When do the charges 3 and −4 bind the state (2,0,0)?

An electron in ℝ³ has H = −½Δ − 3/r_A + 4/r_B in atomic units, with A and B fixed R apart. In ξ = (r_A+r_B)/R and η = (r_B−r_A)/R, that state has axial angular momentum m = 0, 2 nodes in ξ and no node in η. We enclose the critical distance R* beyond which its energy E is negative.

Bounds are rounded outwards (lower ones down, upper ones up). Gaps and percentages come from the printed bounds, and the last table's shares are rounded down.

Far apart it is A's n = 3 parabolic state with n₁ = 2 and n₂ = 0, and E ≈ −1/2 + 4/R − 12/R², whose first two terms cancel at R = 8. By scaling, a level once bound stays so as R grows. At zero energy, 2r_Ar_B·H splits into X = −∂(ξ²−1)∂ + Rξ and Y = −∂(1−η²)∂ − 7Rη. The state is bound exactly when X's third eigenvalue α and Y's lowest β have α + β < 0.
Put κ² = 2R and x = κ(ξ−1). Expand in Laguerre functions, f = e^(−x/2) Σ cₖLₖ(x). X is the diagonal κ(2k+1) + κ²/2 + ¼, plus D†D with D = x d/dx + ½. D†D is a sum of squares, Σ ¼[k·cₖ₋₁ − (k+1)cₖ₊₁]². On series Σ (2l+1)uₗPₗ(η) of Legendre polynomials, Y has the form Σ [(2l+1)(l²+l−7R)uₗ² + 7R(l+1)(uₗ−uₗ₊₁)²]. Dropping squares lowers every eigenvalue, setting coefficients to zero raises it, and the negative pivots of Gaussian elimination count a form's negative eigenvalues. Forms are shown rounded, but their pivots come from the exact ones.

Take κ = 2.8, so R = 3.92, and drop the squares that reach k ≥ 6 or l ≥ 6. X − 20.6 leaves a tail ≥ 19.9 and
−13.63c₀² − 8.03c₁² − 2.43c₂² + 3.17c₃² + 8.77c₄² + 14.37c₅² + 0.25c₁² + 0.25(c₀ − 2c₂)² + 0.25(2c₁ − 3c₃)² + 0.25(3c₂ − 4c₄)² + 0.25(4c₃ − 5c₅)²,
with the pivots −13.4 (c₀), −6.78 (c₁), 0.839 (c₂), 9.75 (c₃), 2.04 (c₄), 18.1 (c₅), so α ≥ 20.6. Y + 20.6 leaves a tail ≥ 35.1 and this matrix:
l | diagonal | to l+1 | pivot
0 | 20.6 | −27.44 | 20.6
1 | 67.8 | −54.88 | 31.2
2 | 133 | −82.32 | 36.6
3 | 228.2 | −109.8 | 43.1
4 | 365.4 | −137.2 | 86.1
5 | 392.0 | – | 173
With no negative pivot, β ≥ −20.6, so R* ≥ 3.92.

Take κ = 2.9, so R = 4.205, and zero the coefficients with k ≥ 6 or l ≥ 6. X − 22 leaves the form
−14.65c₀² − 8.845c₁² − 3.045c₂² + 2.755c₃² + 8.555c₄² + 14.36c₅² + 0.25c₁² + 0.25(c₀ − 2c₂)² + 0.25(2c₁ − 3c₃)² + 0.25(3c₂ − 4c₄)² + 0.25(4c₃ − 5c₅)² + 0.25(5c₄)² + 0.25(6c₅)²,
with the pivots −14.4 (c₀), −7.60 (c₁), 0.222 (c₂), 9.30 (c₃), −21.7 (c₄), 26.9 (c₅), so α < 22. Y + 22 leaves this matrix:
l | diagonal | to l+1 | pivot
0 | 22 | −29.44 | 22.0
1 | 72 | −58.87 | 32.6
2 | 140 | −88.31 | 33.7
3 | 238 | −117.7 | 6.94
4 | 378 | −147.2 | −1621
5 | 572 | – | 585
With one negative pivot, β < −22, so R* < 4.205.

With R tuned, longer cuts close in on R*:
Laguerre terms | Legendre terms | R* ≥ | R* < | gap/R* | time
4 | 2 | 2.20 | 8.10 | 146% | 5 ms
4 | 4 | 3.26 | 4.29 | 26% | 5 ms
6 | 6 | 3.973 | 4.049 | 1.9% | 7 ms
9 | 6 | 4.0307 | 4.0362 | 0.14% | 10 ms
9 | 8 | 4.03492 | 4.03537 | 0.011% | 8 ms
13 | 8 | 4.035263 | 4.035278 | 0.00037% | 10 ms
19 | 10 | 4.03527491 | 4.03527493 | 5.0×10⁻⁷% | 20 ms
The estimate 8 was 98% too large.

Past 4.04, separation at E < 0 encloses the energy:
R | E | share of −1/2, at least | large-R series
4.4 | [−0.0159, −0.0158] | 3.1% | −0.211
5.2 | [−0.0503, −0.0502] | 10% | −0.175
6.5 | [−0.101, −0.100] | 20% | −0.169
8.1 | [−0.152, −0.151] | 30% | −0.189
12 | [−0.238, −0.237] | 47% | −0.250
20 | [−0.327, −0.326] | 65% | −0.330